Borromean windows of AAAAB and its parts, in two-Yukawa wells

Particles move in the three-dimensional continuum at zero total momentum, with H = Σkᵢpᵢ² + gΣxᵢⱼ v(rᵢⱼ), p = −i∇ and v(r) = 2 exp(−3r)/r − exp(−r)/r. Here k = ħ²/2m is 1/5 for A and 1 for B, and x is 0.33 for AA and 1 for AB. Like particles are bosons. For AAA, AAB, AAAA, AAAB and AAAAB, numbered as written, bound the critical g above which H has negative spectrum. Which can be bound while none of their parts is?

Bounds are rounded outwards (lower ones down, upper ones up), which can only narrow a proved window. The table's ratios come from the printed bounds, and are also rounded outwards.

Counting nodes at zero energy shows that p² + gv first binds at g₀ ∈ [2.9453, 2.9454]. So a pair binds at g₀(kᵢ + kⱼ)/x, which is in [3.570, 3.571] for AA and [3.534, 3.535] for AB.
If the kinetic energy T is at least Σaᵢⱼpᵢⱼ², with each pᵢⱼ conjugate to rᵢⱼ, then H ≥ 0 for g ≤ g₀ min(a/x). The naive shares (kᵢ + kⱼ)/(number of bodies − 1) drop each pair's overall motion, and Hall and Post's (kᵢ + kⱼ)(mᵢ + mⱼ)/Σm do not. Better still, take a simplex with squared edges Dᵢⱼ, put (Dⱼₗ − Dᵢₗ)/2Dᵢⱼ of each spectator's pₗ into pᵢⱼ, match T whenever pᵢ = −pⱼ and the rest vanish, and tune D until a is nearly proportional to x. Shares and their equations are exact rationals, used unrounded, and decimals of a/x are rounded down. In the other direction, a trial state has negative energy above g = ⟨T⟩/⟨−Σxv⟩.

AAA. For AA, the naive a/x = 20/33 gives 1.785, and Hall and Post's 0.8080 gives 2.379.

AAB. For AA and AB, the naive a/x = (20/33, 3/5) gives 1.767, and Hall and Post's (1.101, 0.6545) gives 1.927. Edges D₁₂ = 8 and D₁₃ = 13 give p₁₂ = (p₁ − p₂)/2 and p₁₃ = (p₁ − p₃)/2 + (5/26)p₂. Matching needs
a₁₂ + (32/169) a₁₃ = 2/5
(1/4) a₁₂ + (250/169) a₁₃ = 6/5
so T = (14/55) p₁₂² + (169/220) (p₁₃² + p₂₃²). Now a/x ≥ (0.7713, 0.7681), and nothing binds up to 2.262.

AAAA. For AA, the naive a/x = 0.4040 gives 1.189, and Hall and Post's 20/33 gives 1.785.

AAAB. For AA and AB, the naive a/x = (0.4040, 2/5) gives 1.178, and Hall and Post's (25/33, 9/20) gives 1.325. Edges D₁₂ = 7 and D₁₄ = 11 give p₁₂ = (p₁ − p₂)/2 and p₁₄ = (p₁ − p₄)/2 + (2/11)(p₂ + p₃). Matching needs
(3/2) a₁₂ + (49/242) a₁₄ = 2/5
(1/2) a₁₂ + (467/242) a₁₄ = 6/5
so T = (32/169) (p₁₂² + p₁₃² + p₂₃²) + (484/845) (p₁₄² + p₂₄² + p₃₄²). Now a/x ≥ (0.5737, 0.5727), and nothing binds up to 1.686.

AAAAB. For AA and AB, the naive a/x = (10/33, 3/10) gives 0.883, and Hall and Post's (0.5772, 12/35) gives 1.009. Edges D₁₂ = 13 and D₁₅ = 20 give p₁₂ = (p₁ − p₂)/2 and p₁₅ = (p₁ − p₅)/2 + (7/40)(p₂ + p₃ + p₄). Matching needs
2 a₁₂ + 0.2113 a₁₅ ≈ 0.4
(3/4) a₁₂ + 2.3669 a₁₅ ≈ 1.2
so T ≈ 0.1515 (p₁₂² + p₁₃² + p₁₄² + p₂₃² + p₂₄² + p₃₄²) + 0.4590 (p₁₅² + p₂₅² + p₃₅² + p₄₅²). Now a/x ≥ (0.4591, 0.4589), and nothing binds up to 1.351.

Sums of correlated Gaussians (their number and time in brackets) give upper bounds. The last column is the critical g relative to the g at which one of the cluster's pairs first binds, so it is at most 1.
cluster | critical g ≥ | ≤, small basis | ≤, large basis | ratio
AAA | 2.379 | 2.861 (8, 0.4 s) | 2.851 (32, 4.6 s) | [0.666, 0.799]
AAB | 2.262 | 2.747 (8, 0.2 s) | 2.721 (32, 1.6 s) | [0.639, 0.770]
AAAA | 1.785 | 2.286 (6, 1.6 s) | 2.277 (28, 34 s) | [0.499, 0.638]
AAAB | 1.686 | 2.179 (6, 0.4 s) | 2.156 (28, 8.1 s) | [0.476, 0.611]
AAAAB | 1.351 | 1.795 (6, 2.7 s) | 1.781 (28, 64 s) | [0.382, 0.504]
AAA is bound with no bound part for 2.851 < g ≤ 3.570. AAB is bound with no bound part for 2.721 < g ≤ 3.534. AAAA is bound with no bound part for 2.277 < g ≤ 2.379. AAAB is bound with no bound part for 2.156 < g ≤ 2.262. AAAAB has negative spectrum before any pair does, but AAAB is only excluded up to 1.686, so which of them binds first is undecided.